Sturmian bounds for H₅⁴⁺ as a piece of the face-centred cubic lattice

Nuclei 1–5, each of charge 1, are fixed at (0,0,0), (1,1,0), (1,2,1), (2,1,1) and (3,2,1), in units of 2/√2. An electron in ℝ³, at distances r₁, …, r₅ from them, has H = −½Δ − 1/r₁ − … − 1/r₅ in atomic units. We enclose its ground energy E.

Bounds are rounded outwards (lower ones down, upper ones up), and the ratios Mv/v up for E's lower bound and down for its upper one. Gaps and percentages of −E come from the printed bounds.

The point group is C₁, and no two sites are equivalent. The table gives the distances Rᵢⱼ, the potential of the other charges Zⱼ, and ⟨H⟩ (rounded up) in each nucleus's own 1s orbital. Distances, overlaps and matrices are shown rounded, but used unrounded.
site | to 1 | to 2 | to 3 | to 4 | to 5 | Σ Zⱼ/Rᵢⱼ | 1s energy
1 | 0 | 2 | 3.46 | 3.46 | 5.29 | 1.27 | −1.73
2 | 2 | 0 | 2 | 2 | 3.46 | 1.79 | −2.20
3 | 3.46 | 2 | 0 | 2 | 2.83 | 1.64 | −2.08
4 | 3.46 | 2 | 2 | 0 | 2 | 1.79 | −2.20
5 | 5.29 | 3.46 | 2.83 | 2 | 0 | 1.33 | −1.79
Site 2 gives E ≤ −2.20, and merging all 5 units of charge gives E ≥ −12.5.

In the inner product of −½Δ + k²/2, k/rᵢ = Σₙ Pᵢₙ/n, where Pᵢₙ projects on the n² Sturmians of shell n about site i (hydrogen orbitals, all with exponent k). So H ≥ −k²/2 exactly when K = Σ ZᵢPᵢₙ/n is at most k (Birman–Schwinger). Past shell N, replacing 1/n by 1/(N+1) raises K and gives a lower bound on E, while replacing it by 0 gives an upper bound. As Σₙ Pᵢₙ = 1, either leaves a finite matrix.

For N = 1, K ≤ 2.5 + ½Σ ZᵢPᵢ₁, and that sum's nonzero eigenvalues are those of Mᵢⱼ = S(Rᵢⱼ)Zⱼ, with the overlap S(R) = (1+kR)e^(−kR). For a positive v, the top one lies between the least and greatest (Mv)ᵢ/vᵢ (Collatz–Wielandt). At k = 3.05, S(2) = 0.016, S(2.83) = 0.0017 and the rest are under 0.0005. Here are M and a v:
M | 1 | 2 | 3 | 4 | 5 | v | Mv/v
1 | 1 | 0.016 | <0.001 | <0.001 | <0.001 | 1 | 1.017
2 | 0.016 | 1 | 0.016 | 0.016 | <0.001 | 1 | 1.049
3 | <0.001 | 0.016 | 1 | 0.016 | 0.002 | 1 | 1.034
4 | <0.001 | 0.016 | 0.016 | 1 | 0.016 | 1 | 1.049
5 | <0.001 | <0.001 | 0.002 | 0.016 | 1 | 1 | 1.018
So K ≤ 2.5 + 1.049/2 ≤ 3.05, and E ≥ −4.65125.
For the upper bound, K ≥ Σ ZᵢPᵢ₁. At k = 1.5, S(2) = 0.199, S(2.83) = 0.075, S(3.46) = 0.034 and S(5.29) = 0.0032. Here are M and a v:
M | 1 | 2 | 3 | 4 | 5 | v | Mv/v
1 | 1 | 0.199 | 0.034 | 0.034 | 0.003 | 6 | 1.533
2 | 0.199 | 1 | 0.199 | 0.199 | 0.034 | 12 | 1.501
3 | 0.034 | 0.199 | 1 | 0.199 | 0.075 | 11 | 1.501
4 | 0.034 | 0.199 | 0.199 | 1 | 0.199 | 12 | 1.515
5 | 0.003 | 0.034 | 0.075 | 0.199 | 1 | 7 | 1.521
So K reaches 1.501 ≥ 1.5, and E ≤ −1.125.

More shells, with k tuned, give these bounds in interval arithmetic.
N | functions | tail 5/(N+1) | lower | upper | gap/(−E) | time
1 | 5 | 5/2 | −4.56 | −1.13 | 139% | 40 ms
2 | 25 | 5/3 | −2.99 | −1.66 | 54% | 30 ms
3 | 70 | 5/4 | −2.62 | −2.08 | 22% | 40 ms
4 | 150 | 1 | −2.53 | −2.31 | 8.9% | 60 ms
6 | 455 | 5/7 | −2.490 | −2.450 | 1.6% | 0.2 s
8 | 1020 | 5/9 | −2.482 | −2.465 | 0.69% | 2.0 s
10 | 1925 | 5/11 | −2.4791 | −2.4705 | 0.35% | 6.1 s
From N = 6 to 10 the gap falls like N^−3.0. The upper bound passes site 2's −2.20 by N = 4. An uncertified Ritz calculation in 251 Gaussians gives −2.4760.

A cut only misprices the weight beyond it. Here, uncertified, are the N = 10 trial state's weights ⟨Pᵢₙ⟩ in percent, the Gaussians' ⟨1/rᵢ⟩ = −∂E/∂Zᵢ, and the same derivative of the N = 2 lower bound.
site | n=1 | 2 | 3 | 4 | 5 | 6 | n>6 | ⟨1/rᵢ⟩ | at N=2
1 | 1.7 | 6.7 | 19.7 | 30.6 | 23.9 | 9.9 | 7.5 | 0.371 | 0.742
2 | 29.3 | 32.2 | 25.2 | 9.6 | 1.3 | 0.8 | 1.6 | 0.798 | 1.15
3 | 20.6 | 32.3 | 31.6 | 11.0 | 1.5 | 1.1 | 1.9 | 0.712 | 1.07
4 | 31.5 | 34.0 | 23.6 | 7.4 | 1.3 | 0.8 | 1.4 | 0.827 | 1.19
5 | 3.1 | 10.4 | 25.8 | 31.9 | 17.7 | 5.3 | 5.8 | 0.419 | 0.779
So ⟨−½Δ⟩ ≈ −2.476 + 0.371 + 0.798 + 0.712 + 0.827 + 0.419 ≈ 0.65. Cutting only some sites from 6 shells to 2 drops the lower bound from −2.490 to −2.643 for {1} (6.2% of −E), −2.616 for {5} (5.1%), −2.524 for {3} (1.4%), −2.520 for {2} (1.2%) and −2.516 for {4} (1.1%).

Taking one nucleus away, with the others fixed, releases its repulsion less the rise in E:
removed | N | new E | repulsion lost | net energy released
1 | 8 | [−2.1421, −2.1321] | [1.2663, 1.2664] | [0.919, 0.938]
2 | 8 | [−1.885, −1.868] | [1.7886, 1.7887] | [1.177, 1.204]
3 | 13 | [−1.9014, −1.8970] | [1.6422, 1.6423] | [1.060, 1.074]
4 | 8 | [−1.857, −1.840] | [1.7886, 1.7887] | [1.149, 1.176]
5 | 11 | [−2.1055, −2.1008] | [1.3312, 1.3313] | [0.952, 0.967]
Losing nucleus 2 provably releases most among these.